BeHe₂⁷⁺ as a scalene triangle: a two-sided bound from Temple's inequality, with the next level bounded by Sturmians

An electron moves around these fixed nuclei, with positions (x, y, z) in bohr:
  1: charge 4 at (−0.2, 0, 0)
  2: charge 2 at (1, −0.5, 0)
  3: charge 2 at (0.9, 0.5, 0)
E is the ground-state energy. In atomic units, without the constant repulsion between the nuclei, H = −∇²/2 + V, where V is the sum over the nuclei of −(charge)/(distance from the nucleus). Write Δ for ∇².
A variational calculation with many Gaussians gives E ≈ −11.261 (computed). It guides the search, but the proof does not rely on it. The task is to bound E from both sides, without a basis set. Proved bounds are rounded outwards at each step, and the window comes from the printed bounds.

Let E₁ be the next level among states that are even in z, as the lowest one is. On these states (H − E)(H − E₁) ≥ 0, as no level lies between. For a trial state with mean ⟨H⟩ < E₁ and variance σ² = ⟨H²⟩ − ⟨H⟩², that gives
  ⟨H⟩ − σ²/(E₁ − ⟨H⟩) ≤ E ≤ ⟨H⟩ (Temple's inequality).
E₁ may be replaced by a proved lower bound that is still above ⟨H⟩, but not by a variational estimate, which is too high. So first bound E₁ from below.

Let T = (k² − ∇²)/2. By the Birman–Schwinger principle, H has as many levels below −k²/2 as −kT⁻¹V has eigenvalues above k. For one nucleus of charge Z, that operator's eigenvalues are Z/n, and its eigenfunctions are the Sturmians of shell n, which are hydrogen-like orbitals that all have the exponent k. Keep the shells n ≤ N on each nucleus, and raise its other eigenvalues to Z/(N + 1). In the inner product ⟨f|T|g⟩, that gives
  −kT⁻¹V ≤ C + F,
where the number C is the sum of Z/(N + 1) over the nuclei, and F is the sum of Z(1/n − 1/(N + 1)) times the projection on each shell that is kept. F has finite rank, so its eigenvalues are those of a small matrix of the Sturmians' overlaps. These are polynomials times exponentials, such as (1 + kR) exp(−kR) for two 1s Sturmians a distance R apart. If C plus F's second largest eigenvalue on these states is at most k, then E₁ ≥ −k²/2. Each step tries one more shell on each group of nuclei, up to N = 3, and keeps the best if it gains enough. Here are the smallest such k, rounded up, as shells are added, where N is listed for the groups of nuclei {1}, {2} and {3}:
  N | size of the matrix | C | k | F's two largest eigenvalues | −k²/2, rounded down
  1, 1, 1 | 3 | 4.000 | 5.04 | 2.001, 1.038 | −12.8
  2, 1, 1 | 6 | 3.333 | 4.44 | 2.669, 1.103 | −9.9 (kept)
  1, 2, 1 | 6 | 3.667 | 5.01 | 2.003, 1.339 | −12.6
  1, 1, 2 | 6 | 3.667 | 5.01 | 2.005, 1.338 | −12.6
  3, 1, 1 | 12 | 3.000 | 4.28 | 3.003, 1.268 | −9.2 (kept)
  2, 2, 1 | 9 | 3.000 | 4.38 | 2.675, 1.374 | −9.6
  2, 1, 2 | 9 | 3.000 | 4.39 | 2.679, 1.381 | −9.7
  3, 2, 1 | 15 | 2.667 | 4.18 | 3.012, 1.507 | −8.8 (kept)
  3, 1, 2 | 15 | 2.667 | 4.2 | 3.016, 1.531 | −8.9
  3, 3, 1 | 21 | 2.500 | 4.16 | 3.038, 1.659 | −8.7
  3, 2, 2 | 18 | 2.333 | 4.05 | 3.034, 1.712 | −8.3 (kept)
One more step, not shown, raises the bound by less than 5% of its distance from the computed E, so it is not kept. At k = 4.05, the condition was verified in interval arithmetic, which proves E₁ ≥ −8.3.

Terms that are alike share a coefficient, and are written as sums:
  Σ is over all the nuclei
  Σ_A is over nucleus 1
  Σ_B is over nucleus 2
  Σ_C is over nucleus 3
  Σ_K is over the pair (2, 3), 1.0 apart
  Σ_L is over the pair (1, 3), 1.2 apart
  Σ_M is over the pair (1, 2), 1.3 apart
  Σ_T is over the triple (1, 2, 3)
Inside a sum, a, b and d are the electron's distances from the first, second and third nucleus. So |∇a| = 1 and Δa = 2/a, and c = ∇a·∇b is the cosine of the angle between the directions to the two nuclei. Also r² = x² + y² + z².

Now take ψ = P, with P a combination of Slater-like functions, so that Hψ = VP − ΔP/2. The variance is the mean square of Hψ/ψ − ⟨H⟩, the deviation of the local energy. The tables of regions show where that is large, but do not steer the search. Each round scans a fixed list of functions, with exponents and constants sized from the variational calculation, skipping any that are nearly combinations of those in use. Of the candidates that do not raise ⟨H⟩ too far, it keeps the one that gives the least σ². The others shown are sampled afterwards, favouring a low σ² or ⟨H⟩ but leaving out near-ties with the one kept. These rounds are only computed, and the last state is then treated rigorously.

Using the computed E, draw an exponent at random near 0.9√(−2E), and round it. Start with equal orbitals on all the nuclei, P = Σ(exp(−4.4a)).
Then ⟨H⟩ ≈ −7.63 and σ² ≈ 74. As ⟨H⟩ is above −8.3, this gives no lower bound yet.

Round 1. The variance comes from these regions:
  region | probability | share of σ² | mean deviation there
  within 0.2 of nucleus 1 | 7% | 1% | −2.2
  within 0.2 of nucleus 2 | 8% | 43% | 13
  within 0.2 of nucleus 3 | 8% | 42% | 13
  in between | 55% | 8% | −1.7
  over 0.5 from every nucleus | 22% | 6% | −4.3
Some of the candidates have these Laplacians:
  f = Σ_L(exp(−4.4a)/(0.3 + b)), Δf = Σ_L((−8.8/(a(0.3 + b)) + 19.36/(0.3 + b) − 2/(b(0.3 + b)²) + 8.8c/(0.3 + b)² + 2/(0.3 + b)³) exp(−4.4a)).
  f = Σ_L(exp(−4.4a)/(1 + b)), Δf = Σ_L((−8.8/(a(1 + b)) + 19.36/(1 + b) − 2/(b(1 + b)²) + 8.8c/(1 + b)² + 2/(1 + b)³) exp(−4.4a)).
  f = Σ_L(exp(−3.52a − 0.88b)), Δf = Σ_L((−7.04/a − 1.76/b + 0.7744(17 + 8c)) exp(−3.52a − 0.88b)).
  f = Σ_C(exp(−4.4a)), Δf = Σ_C((19.36 − 8.8/a) exp(−4.4a)).
With the coefficients that minimize σ² for each of the 90 candidates, the results include:
  function | its coefficient | ⟨H⟩ | σ²
  Σ_L(exp(−4.4a)/(0.3 + b)) | 110 | −11.06 | 5.19
  Σ_L(exp(−4.4a)/(1 + b)) | 170 | −11.12 | 4.09
  Σ_L(exp(−3.52a − 0.88b)) | 47 | −11.05 | 3.95
  Σ_C(exp(−4.4a)) | −0.73 | −8.17 | 65.2
Keep Σ_L(exp(−3.52a − 0.88b)). Rounded, P = Σ(exp(−4.4a)) + 50 Σ_L(exp(−3.52a − 0.88b)).
Then ⟨H⟩ ≈ −11.05 and σ² ≈ 3.9. Temple's correction is about 3.9/2.8 ≈ 1.4.

Round 2. The variance comes from these regions:
  region | probability | share of σ² | mean deviation there
  within 0.2 of nucleus 1 | 17% | 57% | −2.0
  within 0.2 of nucleus 2 | under 0.5% | 3% | 7
  within 0.2 of nucleus 3 | under 0.5% | 2% | 4
  in between | 53% | 28% | 0.3
  over 0.5 from every nucleus | 30% | 10% | 0.5
Some of the candidates have these Laplacians:
  f = Σ_K((b² − a²) exp(−6b)), Δf = Σ_K((12a²/b − 36b − 36a² + 24ac + 36b²) exp(−6b)).
  f = Σ_A(exp(−4.4a)/(1 + a)), Δf = Σ_A((−8.8/(a(1 + a)) + 19.36/(1 + a) − 2/(a(1 + a)²) + 8.8/(1 + a)² + 2/(1 + a)³) exp(−4.4a)).
  f = Σ_L(b exp(−4.4a)), Δf = Σ_L((2/b − 8.8b/a + 19.36b − 8.8c) exp(−4.4a)).
  f = z² exp(−6√(0.3 + r²)), Δf = (2 + 36r²z²/(0.3 + r²) + 6r²z²/((0.3 + r²)√(0.3 + r²)) − 42z²/√(0.3 + r²)) exp(−6√(0.3 + r²)).
  f = Σ_L((a − b) exp(−4.4a)), Δf = Σ_L((2/a − 2/b − 17.6 + 8.8b/a + 19.36a − 19.36b + 8.8c) exp(−4.4a)).
With the coefficients that minimize σ² for each of the 89 candidates, the results include:
  function | its coefficient | ⟨H⟩ | σ²
  Σ_T(abd exp(−1.5a − 1.5b − 1.5d)) | 8.2 | −11.022 | 3.88
  Σ_K((b² − a²) exp(−6b)) | 0.44 | −11.054 | 3.82
  Σ_A(exp(−4.4a)/(1 + a)) | 14 | −11.165 | 1.26
  Σ_L(b exp(−4.4a)) | 29 | −11.239 | 0.229
  z² exp(−6√(0.3 + r²)) | no gain (meaning under about 1%)
  Σ_L((a − b) exp(−4.4a)) | −19 | −11.229 | 0.418
Keep Σ_L(b exp(−4.4a)). Rounded, P = Σ(exp(−4.4a)) + 100 Σ_L(exp(−3.52a − 0.88b)) + 30 Σ_L(b exp(−4.4a)).
Then ⟨H⟩ ≈ −11.237 and σ² ≈ 0.24. Temple's correction is about 0.24/2.9 ≈ 0.083.

Round 3. The variance comes from these regions:
  region | probability | share of σ² | mean deviation there
  within 0.2 of nucleus 1 | 21% | 24% | −0.3
  within 0.2 of nucleus 2 | under 0.5% | 2% | 1
  over 0.5 from every nucleus | 25% | 37% | 0.2
  elsewhere | 54% | 37% | 0.02
Some of the candidates have these Laplacians:
  f = Σ_M(exp(−4.4a − 2.2b)), Δf = Σ_M((−8.8/a − 4.4/b + 4.84(5 + 4c)) exp(−4.4a − 2.2b)).
  f = Σ_M(exp(−4.4a)/(0.3 + b)), Δf = Σ_M((−8.8/(a(0.3 + b)) + 19.36/(0.3 + b) − 2/(b(0.3 + b)²) + 8.8c/(0.3 + b)² + 2/(0.3 + b)³) exp(−4.4a)).
  f = exp(−6√(0.1 + r²)), Δf = (36r²/(0.1 + r²) + 6r²/((0.1 + r²)√(0.1 + r²)) − 18/√(0.1 + r²)) exp(−6√(0.1 + r²)).
  f = Σ_K(b² exp(−4.4a)), Δf = Σ_K((6 − 8.8b²/a + 19.36b² − 17.6bc) exp(−4.4a)).
  f = Σ_C(exp(−4.4a)/(1 + a)), Δf = Σ_C((−8.8/(a(1 + a)) + 19.36/(1 + a) − 2/(a(1 + a)²) + 8.8/(1 + a)² + 2/(1 + a)³) exp(−4.4a)).
With the coefficients that minimize σ² for each of the 88 candidates, the results include:
  function | its coefficient | ⟨H⟩ | σ²
  Σ_M(exp(−4.4a − 2.2b)) | 93 | −11.2512 | 0.103
  Σ_M(exp(−4.4a)/(0.3 + b)) | 26 | −11.2518 | 0.0750
  exp(−6√(0.1 + r²)) | no gain
  Σ_K(b² exp(−4.4a)) | −0.41 | −11.2387 | 0.225
  Σ_C(exp(−4.4a)/(1 + a)) | no gain
Keep Σ_M(exp(−4.4a)/(0.3 + b)). Rounded, P = Σ(exp(−4.4a)) + 110 Σ_L(exp(−3.52a − 0.88b)) + 28 Σ_L(b exp(−4.4a)) + 26 Σ_M(exp(−4.4a)/(0.3 + b)).
Then ⟨H⟩ ≈ −11.252 and σ² ≈ 0.075. Temple's correction is about 0.075/3.0 ≈ 0.025.

Round 4. The variance comes from these regions:
  region | probability | share of σ² | mean deviation there
  within 0.2 of nucleus 1 | 21% | 12% | −0.04
  within 0.2 of nucleus 2 | under 0.5% | 4% | 0.1
  within 0.2 of nucleus 3 | under 0.5% | 2% | −1.7
  in between | 55% | 35% | −0.01
  over 0.5 from every nucleus | 24% | 47% | 0.06
Some of the candidates have these Laplacians:
  f = Σ_M((a + b)² exp(−2.2a − 2.2b)), Δf = Σ_M((4(a + b)/a − 4.4(a + b)²/a + 4(a + b)/b − 4.4(a + b)²/b + 4(1 + c) − 17.6(1 + c)(a + b) + 9.68(1 + c)(a + b)²) exp(−2.2a − 2.2b)).
  f = Σ_M(exp(−2.2a − 4.4b)), Δf = Σ_M((−4.4/a − 8.8/b + 4.84(5 + 4c)) exp(−2.2a − 4.4b)).
  f = exp(−4.4√(0.3 + r²)), Δf = (19.36r²/(0.3 + r²) + 4.4r²/((0.3 + r²)√(0.3 + r²)) − 13.2/√(0.3 + r²)) exp(−4.4√(0.3 + r²)).
  f = Σ_L(a² exp(−4.4b)), Δf = Σ_L((6 − 8.8a²/b + 19.36a² − 17.6ac) exp(−4.4b)).
  f = Σ_M(ab exp(−3a − 3b)), Δf = Σ_M((2a/b + 2b/a − 6a(2 + c) − 6b(2 + c) + 2c + 18ab(1 + c)) exp(−3a − 3b)).
With the coefficients that minimize σ² for each of the 87 candidates, the results include:
  function | its coefficient | ⟨H⟩ | σ²
  Σ_M((a + b)² exp(−2.2a − 2.2b)) | 3.9 | −11.2554 | 0.0635
  Σ_T((a + b + d) exp(−1.5a − 1.5b − 1.5d)) | 8.7 | −11.2575 | 0.0507
  Σ_M(exp(−2.2a − 4.4b)) | no gain
  exp(−4.4√(0.3 + r²)) | no gain
  Σ_L(a² exp(−4.4b)) | no gain
  Σ_M(ab exp(−3a − 3b)) | 64 | −11.2574 | 0.0468
Keep Σ_M(ab exp(−3a − 3b)). Rounded, P = Σ(exp(−4.4a)) + 70 Σ_L(exp(−3.52a − 0.88b)) + 19 Σ_L(b exp(−4.4a)) + 20 Σ_M(exp(−4.4a)/(0.3 + b)) + 60 Σ_M(ab exp(−3a − 3b)).
Then ⟨H⟩ ≈ −11.257 and σ² ≈ 0.047. Temple's correction is about 0.047/3.0 ≈ 0.016.

Round 5. The variance comes from these regions:
  region | probability | share of σ² | mean deviation there
  within 0.2 of nucleus 1 | 21% | 21% | −0.11
  within 0.2 of nucleus 2 | under 0.5% | 2% | −0.9
  within 0.2 of nucleus 3 | under 0.5% | 4% | −0.4
  in between | 54% | 37% | −0.02
  over 0.5 from every nucleus | 25% | 36% | 0.15
Some of the candidates have these Laplacians:
  f = Σ_B(exp(−4.4a)/(0.3 + a)), Δf = Σ_B((−8.8/(a(0.3 + a)) + 19.36/(0.3 + a) − 2/(a(0.3 + a)²) + 8.8/(0.3 + a)² + 2/(0.3 + a)³) exp(−4.4a)).
  f = Σ_M(exp(−3.52a − 0.88b)), Δf = Σ_M((−7.04/a − 1.76/b + 0.7744(17 + 8c)) exp(−3.52a − 0.88b)).
  f = Σ_B(a² exp(−15a)), Δf = Σ_B((6 − 90a + 225a²) exp(−15a)).
  f = Σ_A(a² exp(−4.4a)), Δf = Σ_A((6 − 26.4a + 19.36a²) exp(−4.4a)).
  f = Σ_L((b² − a²) exp(−6b)), Δf = Σ_L((12a²/b − 36b − 36a² + 24ac + 36b²) exp(−6b)).
With the coefficients that minimize σ² for each of the 86 candidates, the results include:
  function | its coefficient | ⟨H⟩ | σ²
  Σ_B(exp(−4.4a)/(0.3 + a)) | no gain
  Σ_M(exp(−3.52a − 0.88b)) | −3.3 | −11.2576 | 0.0461
  Σ_B(a² exp(−15a)) | no gain
  Σ_M(exp(−4.4a − 2.2b)) | −51 | −11.2584 | 0.0368
  Σ_A(a² exp(−4.4a)) | −7.6 | −11.2589 | 0.0290
  Σ_L((b² − a²) exp(−6b)) | 0.15 | −11.2576 | 0.0447
Keep Σ_A(a² exp(−4.4a)). Rounded, P = Σ(exp(−4.4a)) + 70 Σ_L(exp(−3.52a − 0.88b)) + 19 Σ_L(b exp(−4.4a)) + 18 Σ_M(exp(−4.4a)/(0.3 + b)) + 80 Σ_M(ab exp(−3a − 3b)) − 8 Σ_A(a² exp(−4.4a)).
Then ⟨H⟩ ≈ −11.2588 and σ² ≈ 0.030. Temple's correction is about 0.030/3.0 ≈ 0.010.
One more round still finds a gain, but only five rounds were planned, so stop here.

For the last state kept, integration with interval arithmetic on boxes, with separate bounds at the nuclei and far away, gives −11.25964 ≤ ⟨H⟩ ≤ −11.25801 and σ² ≤ 0.0299. Temple's correction is at most 0.0299/2.95 ≤ 0.0102, which proves −11.26984 ≤ E ≤ −11.25801, a window of 0.012.